Anharmonic zero-point energy of SSO

In dimensionless normal coordinates q ∈ ℝ³, without rotational and Coriolis terms, model SSO by H = Σωᵢ(pᵢ² + qᵢ²)/2 + V₃ + V₄ + 0.02Σqᵢ⁶, with pᵢ = −i∂ᵢ. In cm⁻¹, ω₁ = 1197 (O–S stretch), ω₂ = 687 (S–S stretch) and ω₃ = 385 (bend), and

V₃ = −68q₁³ − 18q₁²q₂ + 21q₁q₂² − 23q₁q₂q₃ + 23q₁q₃² − 30q₂³ − 15q₂²q₃ − 4.2q₃³,
V₄ = 4.8q₁⁴ − 1.1q₁²q₂² + 7.3q₁²q₂q₃ − 7.6q₁²q₃² + 1.8q₂⁴ + 0.14q₂²q₃² + 0.35q₃⁴.

These are the leading terms, rounded, of a fit to B3LYP/def2-TZVPP gradients, and the sextic wall is added by hand. Bound the lowest eigenvalue E. All claims are about this model, not about experiment.

Bounds, including any figure marked "at least", are rounded outwards (lower ones down, upper ones up), and the threshold for t is rounded up. Widths and percentages come from the printed numbers.

The wall is needed. Without it, the potential along q = t(1, 0, 1) is 791t² − 49.2t³ − 2.45t⁴, negative beyond t = 10.6, so a wave packet moved out there has arbitrarily low energy.

The harmonic ground state has energy 1134.5, plus ¾(4.8 + 1.8 + 0.35) + ¼(−1.1 − 7.6 + 0.14) = 3.0725 from V₄ and 0.1125 from the wall. So E ≤ 1137.685. At second order, V₃'s mean slopes lower this by 80²/2394 + 54²/1374 + 13.8²/770 = 5.043, and its three-quantum states by 1.502 (0.966 from q₁³). The result, 1131.140, is no bound.

For polynomials Wᵢ(q), ‖(∂ᵢ + Wᵢ)ψ‖² ≥ 0 says that pᵢ² ≥ ∂ᵢWᵢ − Wᵢ². So E ≥ L if the potential plus Σωᵢ(∂ᵢWᵢ − Wᵢ²)/2 − L is a sum of squares. A semidefinite program finds W and a Gram matrix of size 20, which are then made exact and checked. The slack is the distance from L to the best upper bound, 1131.219, relative to the 6.47 by which the harmonic state lies above that.

terms in Wᵢ | coefficients | L | slack | time
linear | 12 | 742.8 | 6000% | 100 ms
linear, and qᵢ², qᵢ³ | 18 | 1080.7 | 781% | 90 ms
any quadratic (without qᵢ³) | 30 | 953.6 | 2750% | 100 ms
cubic in qᵢ and one other mode | 48 | 1123.4 | 121% | 100 ms
any cubic | 60 | 1130.94 | 4.3% | 200 ms

Ritz's method gives E ≤ 1132.70 with up to 2 quanta (10 states), 1131.223 with up to 4 quanta (35 states) and 1131.219 with up to 6 quanta (84 states). Up to 14 quanta change none of these digits.

The last certificate's largest terms are

W₁ ≈ 0.999q₁ − 0.057q₁² − 0.048 + 0.011q₃² − 0.01q₁q₂
W₂ ≈ q₂ − 0.052 − 0.043q₂² − 0.016q₂q₃ + 0.016q₁q₂
W₃ ≈ 0.998q₃ − 0.026 + 0.025q₁q₃ − 0.011q₁q₂ − 0.011q₃²

To first order, −68q₁³ calls for 3·(−68)/3591 = −0.057 as the coefficient of q₁² in W₁; the optimum has −0.057. The dual program is a relaxation: it minimizes the energy over moments of q that obey just these inequalities. The next table gives the fall in L when one Wᵢ alone is kept linear, and uncertified moments for linear W / cubic W / the best Ritz state.

mode | loss | ⟨q⟩ | ⟨q²⟩ | ⟨q⁴⟩
1 (1197) | 150 | 0.012 / 0.067 / 0.067 | 0.749 / 0.510 / 0.510 | 72.60 / 0.67 / 0.79
2 (687) | 52 | 0.062 / 0.078 / 0.078 | 0.813 / 0.509 / 0.509 | 43.63 / 0.75 / 0.79
3 (385) | 4.7 | −0.043 / 0.036 / 0.036 | 0.972 / 0.504 / 0.504 | 75.57 / 0.77 / 0.76

Of the first row's slack, the second row (one-mode terms) removes 87%, and the fourth (those and pairs of modes) 98%. For this model of SSO, 1130.94 ≤ E ≤ 1131.219, a width of 0.025% of E. The harmonic value 1134.5 is too high by at least 3.2, and the second-order one is not excluded. With the wall raised from 0.02, the same methods give [1131.19, 1131.46] (width 0.27) at 0.06 and [1131.73, 1132.30] (width 0.57) at 0.2.

Gaps and ratios use the printed bounds unless stated. Intermediate decimals and uncertified values are each rounded from full precision. The final lower bound is the row 'any cubic', and needs its whole certificate, not just the terms printed.